The ground state's angular momentum in a quantum ring in a non-uniform field

The Hamiltonian H = (−i∇ − A)² acts on the continuum ring 1/3 < r < 1, with ∂ψ/∂r = 0 at r = 1/3 and ψ = 0 at r = 1. The field is B = 8r², in the hole too, plus a line of 0.5 flux quanta at the centre, so A_φ = 0.5/r + 2r³. Which angular factor e^(imφ) has the lowest level E, and what is E?

Bounds are rounded outwards (lower ones down, upper ones up). Gaps come from the printed numbers.

The enclosed flux is Φ = 0.5 + 2r⁴ quanta, and sector m has the potential (m − Φ)²/r². Since 85/162 ≤ Φ ≤ 2.5, any m < 0 or m > 3 has a higher potential everywhere than the nearer of those two, and can't be lowest. Put r = 1/3 + (2/3)x and call the radial function f(x). For f > 0 obeying the boundary conditions, a sector's lowest level lies within the range of Hf/f (Barta). When its numerator and denominator are expanded in x^j(1 − x)^(n − j), with n the larger degree, Hf/f is a weighted mean of the ratios of their coefficients. Numerical solutions suggest separating the sectors at 9.7.

m = 1: Hf = [−(6561 + 26244x + 26244x²)f″ − (13122 + 26244x)f′ + (5929 − 4928x − 13760x² − 13568x³ + 7552x⁴ + 28672x⁵ + 28672x⁶ + 16384x⁷ + 4096x⁸)f]/(2916 + 11664x + 11664x²), with f′(0) = 0.
  f = (1 − x)(5 + 5x − 3x² − 3x³ + 2x⁴), f′ = −16x + 20x³ − 10x⁴,
  Hf/f = (134621 + 739837x + 1069753x² − 533303x³ − 1274358x⁴ + 253248x⁵ + 277248x⁶ + 89472x⁷ − 54528x⁸ − 57344x⁹ − 4096x¹⁰ + 20480x¹¹ + 8192x¹²)/(14580 + 72900x + 107892x² + 14580x³ − 64152x⁴ − 11664x⁵ + 23328x⁶).
The ratios are 134621/14580 ≈ 9.23, 2355289/247860 ≈ 9.50, 18092946/1872072 ≈ 9.66, 80471882/8310600 ≈ 9.68, 230775300/24167808 ≈ 9.55, 449995878/48551400 ≈ 9.27, 612413136/69179184 ≈ 8.85, 586513224/70555536 ≈ 8.31, 392445729/51219540 ≈ 7.66, 178926489/25873668 ≈ 6.92, 52702326/8660520 ≈ 6.09, 8962326/1732104 ≈ 5.17, 669222/157464 ≈ 4.25, all below 9.7.

m = 0: Hf = [−(6561 + 26244x + 26244x²)f″ − (13122 + 26244x)f′ + (7225 + 5440x + 17344x² + 27904x³ + 28288x⁴ + 28672x⁵ + 28672x⁶ + 16384x⁷ + 4096x⁸)f]/(2916 + 11664x + 11664x²).
  f = (1 − x)(22 + 22x − 14x² − 9x³ + 6x⁴), f′ = −72x + 15x² + 60x³ − 30x⁴,
  Hf/f = (631342 + 3388544x + 5124018x² − 326709x³ − 2948802x⁴ + 739008x⁵ + 718464x⁶ + 502656x⁷ − 39168x⁸ − 225280x⁹ − 32768x¹⁰ + 61440x¹¹ + 24576x¹²)/(64152 + 320760x + 472392x² + 67068x³ − 250776x⁴ − 34992x⁵ + 69984x⁶).
The ratios are 631342/64152 ≈ 9.84, 10964648/1090584 ≈ 10.05, 84066574/8234784 ≈ 10.21, 376178631/36546228 ≈ 10.29, 1096315677/106291116 ≈ 10.31, 2198511612/213719472 ≈ 10.29, 3120792624/305106912 ≈ 10.23, 3170817090/312134472 ≈ 10.16, 2298312468/227529648 ≈ 10.10, 1165189860/115491096 ≈ 10.09, 394670394/38841120 ≈ 10.16, 80719983/7794468 ≈ 10.36, 7617321/708588 ≈ 10.75, all above 9.7.

m = 2: Hf = [−(6561 + 26244x + 26244x²)f″ − (13122 + 26244x)f′ + (57121 − 15296x − 44864x² − 55040x³ − 13184x⁴ + 28672x⁵ + 28672x⁶ + 16384x⁷ + 4096x⁸)f]/(2916 + 11664x + 11664x²).
  f = (1 − x)(2 + 2x − x³), f′ = −4x − 3x² + 4x³,
  Hf/f = (140486 + 306724x + 430804x² + 162975x³ − 121152x⁴ + 75840x⁵ + 169728x⁶ + 103296x⁷ + 12288x⁸ − 20480x⁹ − 16384x¹⁰ − 4096x¹¹)/(5832 + 29160x + 46656x² + 20412x³ − 11664x⁴ − 11664x⁵).
The ratios are 140486/5832 ≈ 24.09, 1852070/93312 ≈ 19.85, 11224774/659016 ≈ 17.03, 41022981/2714796 ≈ 15.11, 99858852/7255008 ≈ 13.76, 169295184/13215312 ≈ 12.81, 203687460/16749504 ≈ 12.16, 174311190/14772456 ≈ 11.80, 104700438/8882136 ≈ 11.79, 42528402/3464208 ≈ 12.28, 10641942/787320 ≈ 13.52, 1240029/78732 ≈ 15.75, all above 9.7.

m = 3: Hf = [−(6561 + 26244x + 26244x²)f″ − (13122 + 26244x)f′ + (160801 − 25664x − 75968x² − 96512x³ − 33920x⁴ + 28672x⁵ + 28672x⁶ + 16384x⁷ + 4096x⁸)f]/(2916 + 11664x + 11664x²).
  f = (1 − x)(7 + 7x − 5x²), f′ = −24x + 15x²,
  Hf/f = (1283071 + 1851377x − 334449x² − 1079040x³ − 533184x⁴ + 445824x⁵ + 571008x⁶ + 172032x⁷ − 53248x⁹ − 20480x¹⁰)/(20412 + 102060x + 148716x² + 23328x³ − 58320x⁴).
The ratios are 1283071/20412 ≈ 62.86, 14682087/306180 ≈ 47.95, 74066139/1985796 ≈ 37.30, 216863460/7336656 ≈ 29.56, 407509542/17128584 ≈ 23.79, 512465130/26471448 ≈ 19.36, 436342950/27497880 ≈ 15.87, 249239268/19000656 ≈ 13.12, 92765979/8371836 ≈ 11.08, 21041127/2125764 ≈ 9.90, 2302911/236196 ≈ 9.75, all above 9.7.

So the ground state has m = 1. Polynomials fitted to flatten Hf/f about the numerical energies, checked exactly, for it and for m = 0, which lies about 1.31 higher:
degree | E ≥ | E ≤ | m = 0 level ≥ | ≤ | E's gap/splitting | seconds
3 | 8.4 | 11.8 | 9.8 | 15.8 | 2.6 | 0.01
4 | 8.0 | 10.4 | 9.2 | 12.0 | 1.8 | 0.02
6 | 8.855 | 8.882 | 10.175 | 10.186 | 0.021 | 0.02
8 | 8.8676 | 8.8692 | 10.1798 | 10.1812 | 0.0012 | 0.03
11 | 8.868387 | 8.868416 | 10.180490 | 10.180510 | 2.2e-5 | 0.05
15 | 8.86840102 | 8.86840154 | 10.18049968 | 10.18049983 | 4.0e-7 | 0.06

The candidate sectors' lowest levels are about 10.180 (m = 0), 8.868 (m = 1), 14.917 (m = 2) and 26.478 (m = 3).

The lowest sector as B is scaled, with the flux line fixed:
factor | m | lower | upper
0.3 | 1 | 9.0864 | 9.0865
0.55 | 1 | 8.9783 | 8.9784
0.85 | 1 | 8.8929 | 8.8931
1 | 1 | 8.8684 | 8.8685
1.1 | 1 | 8.8586 | 8.8587
So E is lower at factor 0.55 than at 0.3, although the field is stronger.